Lower bounds from smaller clusters, for a biexciton with hole masses 3 and 1 and electron mass 5

Four point charges move in continuous three-dimensional space, with H = Σ pᵢ²/2mᵢ + Σᵢ<ⱼ qᵢqⱼ/rᵢⱼ and ħ = 1. Particles 1 to 4 have charges −1, −1, +1, +1 and masses 5, 5, 3, 1. E is the bottom of the spectrum, at zero total momentum, with identical particles symmetric in space. Labels such as 13 name groups of particles. Bound E by splitting H.

Bounds are rounded outwards (lower ones down, upper ones up). Gaps, and percentages of them, come from the printed numbers.

If H is split into pieces, E is at least the sum of their ground energies. An attraction −g/r with kinetic energy νk²/2, where the momentum k is conjugate to the separation, has the ground energy −g²/(2ν). An isolated pair has ν = 1/mᵢ + 1/mⱼ:
attracting pairs | g | ν | energy alone
13, 23 | 1 | 8/15 | −0.9375
14, 24 | 1 | 1.2 | −5/12

Drop the repulsions (12, 34) and divide each particle's kinetic energy equally among its attractions. Rounded down, the pairs get ν₁₃ = ν₂₃ = 4/15; ν₁₄ = ν₂₄ = 0.6, so E ≥ −½[2 × 1/(4/15) + 2 × 1/0.6] ≥ −5.4167. Better, particle 1 gives all to 13; 2 gives all to 23; 3 gives 0.5 to 13 and 0.5 to 23; 4 gives 0.5 to 14 and 0.5 to 24. Then ν₁₃ = ν₂₃ = 11/30; ν₁₄ = ν₂₄ = 0.5, and E ≥ −½[2 × 1/(11/30) + 2 × 1/0.5] ≥ −4.7273.

At zero total momentum p₁ can be eliminated, and any combination Σcₙpₙ with cⱼ − cᵢ = 1 (and c₁ = 0) is conjugate to the separation of i and j. A semidefinite program picks
k₁₃ = 0.6p₂ + p₃ + 0.39p₄, ν₁₃ = 0.439
k₁₄ = 0.24p₂ + 0.15p₃ + p₄, ν₁₄ = 0.699
k₂₃ = −0.6p₂ + 0.4p₃ − 0.21p₄, ν₂₃ = 0.439
k₂₄ = −0.24p₂ − 0.08p₃ + 0.76p₄, ν₂₄ = 0.699
To three decimals, Σνk² is 0.397p₂² + 0.529p₃² + 1.189p₄² + 0.393p₂·p₃ + 0.397p₂·p₄ + 0.393p₃·p₄, and twice the kinetic energy is 0.4p₂² + 0.533p₃² + 1.2p₄² + 0.4p₂·p₃ + 0.4p₂·p₄ + 0.4p₃·p₄. Unrounded, the latter minus the former is positive semidefinite. So E ≥ −½[2 × 1/0.439 + 2 × 1/0.699] ≥ −3.7086.

A triple can also keep part of a repulsion. Each takes a positive part of the kinetic form, which fixes its three ν (rounded here, with their shares of the isolated values; the rest of each is spent in triples that lack that pair). Its energy is at least inf (hφ)/φ for its Hamiltonian h and any φ > 0 (Barta). Here log φ is a polynomial of 255 terms in compactified distances, and Bernstein expansions verify the infimum. With optimized shares:
134 (and likewise 234): potential −0.36/r₁₃ − 0.57/r₁₄ + 0.5/r₃₄, with ν₁₃ = 0.2006 (38%), ν₁₄ = 0.4605 (38%), ν₃₄ = 0.1390 (10%). Its pair 14 alone would have −0.3528, and the triple is above −0.35530.
123: potential −0.64/r₁₃ − 0.64/r₂₃ + 0.74/r₁₂, with ν₁₃ = 0.3271 (61%), ν₂₃ = 0.3271 (61%), ν₁₂ = 0.0423 (11%). Its pair 13 alone would have −0.6261, and the triple is above −0.63144.
124: potential −0.43/r₁₄ − 0.43/r₂₄ + 0.26/r₁₂, with ν₁₄ = 0.6126 (51%), ν₂₄ = 0.6126 (51%), ν₁₂ = 0.0029 (0.73%). Its pair 14 alone would have −0.1509, and the triple is above −0.25312.
So E ≥ −2 × 0.35530 − 0.63144 − 0.25312 ≥ −1.5952.

Alternatively, keep all six forces. At each distance R of its nuclei, a hydrogen molecule's electrons lie above the clamped curve W(R), which includes 1/R and is bounded below separately. Let −ε(s) be the resulting lower bound on the nuclear motion sk²/2 + W, so that ε(0) = 1.1746. Reversing all charges, let 3 and 4 play the molecule's electrons, with an inverse mass of at least a = 0.3333, and keep only the relative motion of 1 and 2, whose inverse masses, rounded down, add up to ν = 0.4. Scaling gives s = ν/a ≥ 1.2, and E ≥ −ε/a = −1.0118/0.3333 ≥ −3.0358. Better, give a share θ of the whole potential to this molecule, with a = 0.3333, and the rest to a second, of opposite charges, in which 1 and 2 play the electrons, with inverse mass b = 0.1933. What is left lets the nuclei vibrate with s = (0.4 − 2b)/a ≥ 0.04 and (1.3333 − 2a)/b ≥ 3.4. So E ≥ −1.1181θ²/a − 1.0118(1 − θ)²/b, whose maximum, near θ = 0.609, is at least −2.0445. The value ε = 1.0118 isn't set by the well, but is all that is proved about W beyond R = 170.

From above, 200 correlated Gaussians give E ≤ −1.4116, in ball arithmetic. Relative to that energy:
pieces | E ≥ | gap | seconds
pairs, equal shares | −5.4167 | 284% | –
pairs, tuned shares | −4.7273 | 235% | –
pairs, mixed momenta | −3.7086 | 163% | 0.02
triples | −1.5952 | 13% | 64
one hydrogen molecule | −3.0358 | 115% | –
two hydrogen molecules | −2.0445 | 45% | –
Thus −1.5952 ≤ E ≤ −1.4116, from the row for triples. Triples close 92% of the gap that pairs leave.

The rest is uncertified. The triples' own trial energies add up to −1.5838, so up to about 6.2% of their gap comes from bounding them, and the rest from the splitting. With the repulsions dropped, the best triples would give about −3.57. In the Gaussian state the repulsion is 0.676 (12) and 0.550 (34), or 53% of the pairs' gap of 2.2970. Each triple's mean in that state exceeds its bound. The last column is the loss, relative to |E|, of the best splitting without that triple and its copies.
triple | mean | excess, over all copies | loss without it
134 (×2) | −0.30016 | 0.11028 | 45%
123 | −0.60242 | 0.02902 | 48%
124 | −0.20893 | 0.04419 | 12%

The relaxations' optimal ⟨1/r⟩, beside the Gaussian state's:
pairs | coupling | pairs' optimum | triples' optimum | Gaussians
12 | +1 | dropped | 0.56 | 0.676
13, 23 | −1 | 2.28 | 1.3 | 1.32
14, 24 | −1 | 1.43 | 0.75 | 0.700
34 | +1 | dropped | 0.38 | 0.550